The best shape of cluster for the Kondo lattice model on the checkerboard lattice at n = 1

Spin-½ electrons move on an infinite two-dimensional lattice with sites A and B in each cell. Each site i also has a localized spin ½, labelled i′. Each cell's bonds, with the far end's cell offset in brackets, are of two types:
  α (sides): A–B, A–B(1,0), B–A(0,1), A–B(1,−1), with t = 1
  β (diagonals): A–A(1,0), B–B(0,1), with t = 0.25
Each site has six bonds.

  H = −Σ_bonds t T_ij + Σ_sites J_K S_i·S_i′,

with T_ij = Σ_σ (c†_iσ c_jσ + h.c.), n_i = n_i↑ + n_i↓ and S_i the spin at i. Here J_K = −8. There is n = 1 electron per site, and e is the ground-state energy per site.

Which of these clusters of four sites gives the highest lower bound on e? Sites are named by position, so B10 is site B of cell (1,0).
  (a) A00 B00 B01 B02
  (b) A00 B00 B01 A10
  (c) A00 B00 B01 A02
  (d) A00 B00 A01 A10
  (e) A02 B10 B11 B12
  (f) A02 B10 B11 A12
  (g) A00 B00 A01 B01
  (h) A01 B01 B10 B11
  (i) A01 B10 A11 B11

Bounds are rounded outwards (lower ones down, upper ones up), and a tiny safety margin can shift even round values. Gaps come from the printed numbers.

Averaging a ground state over the lattice's symmetries keeps its energy and gives equivalent terms equal means. All sites are equivalent. So if a cluster operator h has the same total coefficient, for each type of term, as one cell of H − μ Σ n_i, then 2e − 2μ = ⟨h⟩, which is at least the lowest level λ of h over all sectors of particle number and Sᶻ. Each bound has its own best μ, and a cluster's means refer to a mixture of the lowest states of h with the right density. A cell has four α bonds and two β bonds, so with the sites numbered as listed, equal weights are:
cluster | bonds | shape | weight of a bond (α, β) | of a site
(a) | α 12, β 23 34 | path | 4, 1 | 1/2
(b) | α 12, β 14 23 | path | 4, 1 | 1/2
(c) | α 12 34, β 23 | path | 2, 2 | 1/2
(d) | α 12 23, β 14 | path | 2, 2 | 1/2
(e) | α 13 14, β 23 34 | triangle, one dangling site | 2, 1 | 1/2
(f) | α 13 34, β 14 23 | triangle, one dangling site | 2, 1 | 1/2
(g) | α 12 23 34, β 24 | triangle, one dangling site | 4/3, 2 | 1/2
(h) | α 12 13 14, β 34 | triangle, one dangling site | 4/3, 2 | 1/2
(i) | α 12 14 23 34, β 13 24 | complete graph | 1, 1 | 1/2

Upper bounds come from trial states. Uncorrelated sites, filled at random so as to minimize just the on-site terms, have energy −2. A Fermi sea among frozen local spins (hardly any net spin) gives e ≤ −2.7341. Separate strips holding 2/3 of the bonds, in matrix-product states of bond dimension 50, give e ≤ −2.6207. A gap is the distance from a lower bound to −2.7341, relative to the energy −2 + 2.7341 = 0.7341 gained over the uncorrelated sites.

Each bound is at its best μ. N lists the particle numbers in one optimal mixture, with uncertified probabilities.
cluster | equal weights | optimized weights | gap | N | seconds
(a) | −5.2983 | −4.7710 | 277% | 4 | 0.6
(b) | −5.2595 | −4.7695 | 277% | 4 | 0.1
(c) | −4.7713 | −4.7694 | 277% | 4 | 0.1
(d) | −4.1821 | −3.9746 | 169% | 4 | 0.3
(e) | −4.1077 | −3.7116 | 133% | 3 (0.127), 4 (0.744), 5 (0.127), others (0.002) | 0.6
(f) | −4.0895 | −3.7116 | 133% | 2 (0.017), 3 (0.175), 4 (0.616), 5 (0.173), 6 (0.019) | 0.4
(g) | −3.8704 | −3.6648 | 127% | 4 | 0.3
(h) | −3.5877 | −3.3636 | 86% | 4 | 0.2
(i) | −3.3046 | −3.3046 | 78% | 4 | <0.1

Cluster (i) is best either way. Here a cluster with more bonds always gives the better optimized bound. Reweighting helps (a) most, by 0.5273.

The weights of (a), at μ = 0, round to
  h = −4 T_12 − 0.5 T_23 − 4.24 S_1·S_1′ − 11.76 S_2·S_2′.
With 0, 1, 2, … electrons the lowest levels are about 0.00, −6.13, −9.541, −9.542, −9.542, −9.542, −9.541, −6.13, 0.00. The proved minimum gives e ≥ −9.5419/2 ≥ −4.7710.

The weights of (h), at μ = 0.56, round to
  h = −1.1 T_12 − 2.9(T_13 + T_14)/2 − 0.5 T_34 − 13.39 S_1·S_1′ − 0.63 S_2·S_2′ − 1.98(S_3·S_3′ + S_4·S_4′)/2 − 0.47 n_1 + 0.14 n_2 − 0.79(n_3 + n_4)/2.
The levels are about 0.00, −5.11, −7.49, −7.75, −7.849, −7.837, −7.51, −6.33, −2.24. The proved minimum gives e ≥ [−7.8493 + 0.56 × 2]/2 ≥ −3.3647. A separate certificate, not shown, has less rounded coefficients, and its own minimum over all particle numbers gives −3.3636.

For (i) the weights, at μ = 0, round to
  h = −4(T_12 + T_14 + T_23 + T_34)/4 − 0.5(T_13 + T_24)/2 − 16(S_1·S_1′ + S_2·S_2′ + S_3·S_3′ + S_4·S_4′)/4.
The levels are about 0.00, −3.25, −5.55, −6.03, −6.609, −5.68, −4.79, −2.75, 0.00. The proved minimum gives e ≥ −6.6091/2 ≥ −3.3046.

The gap 0.5705 of (i) splits among the terms of H by the difference of their uncertified means:
term | coefficient per site | mean in the bound | in the best trial state | part of the gap
T_ij on α bonds | −2 | 0.89598 | 0.58626 | 0.6194
T_ij on β bonds | −0.25 | 0.00000 | 0.02388 | −0.0060
S_i·S_i′ | −8 | 0.18907 | 0.19446 | −0.0431
These approximate parts add up to 0.5703.

Two shapes can share H, each adding its own λ. Pairing (i) with (h) gives −3.2796, and pairing it with (a), (b), (c), (d), (e), (f) or (g) gains nothing at this precision.

Result: −3.2796 ≤ e ≤ −2.7341, a gap of 74%. The lower bound comes from pairing (i) with (h), by a separate certificate that is not shown.

With J_K set to zero, the optimized bounds become (a) −4.0312, (b) −4.0312, (c) −4.0312, (d) −3.1820, (e) −2.8285, (f) −2.8285, (g) −2.8285, (h) −2.3976 and (i) −2.0001, so the lead is unchanged.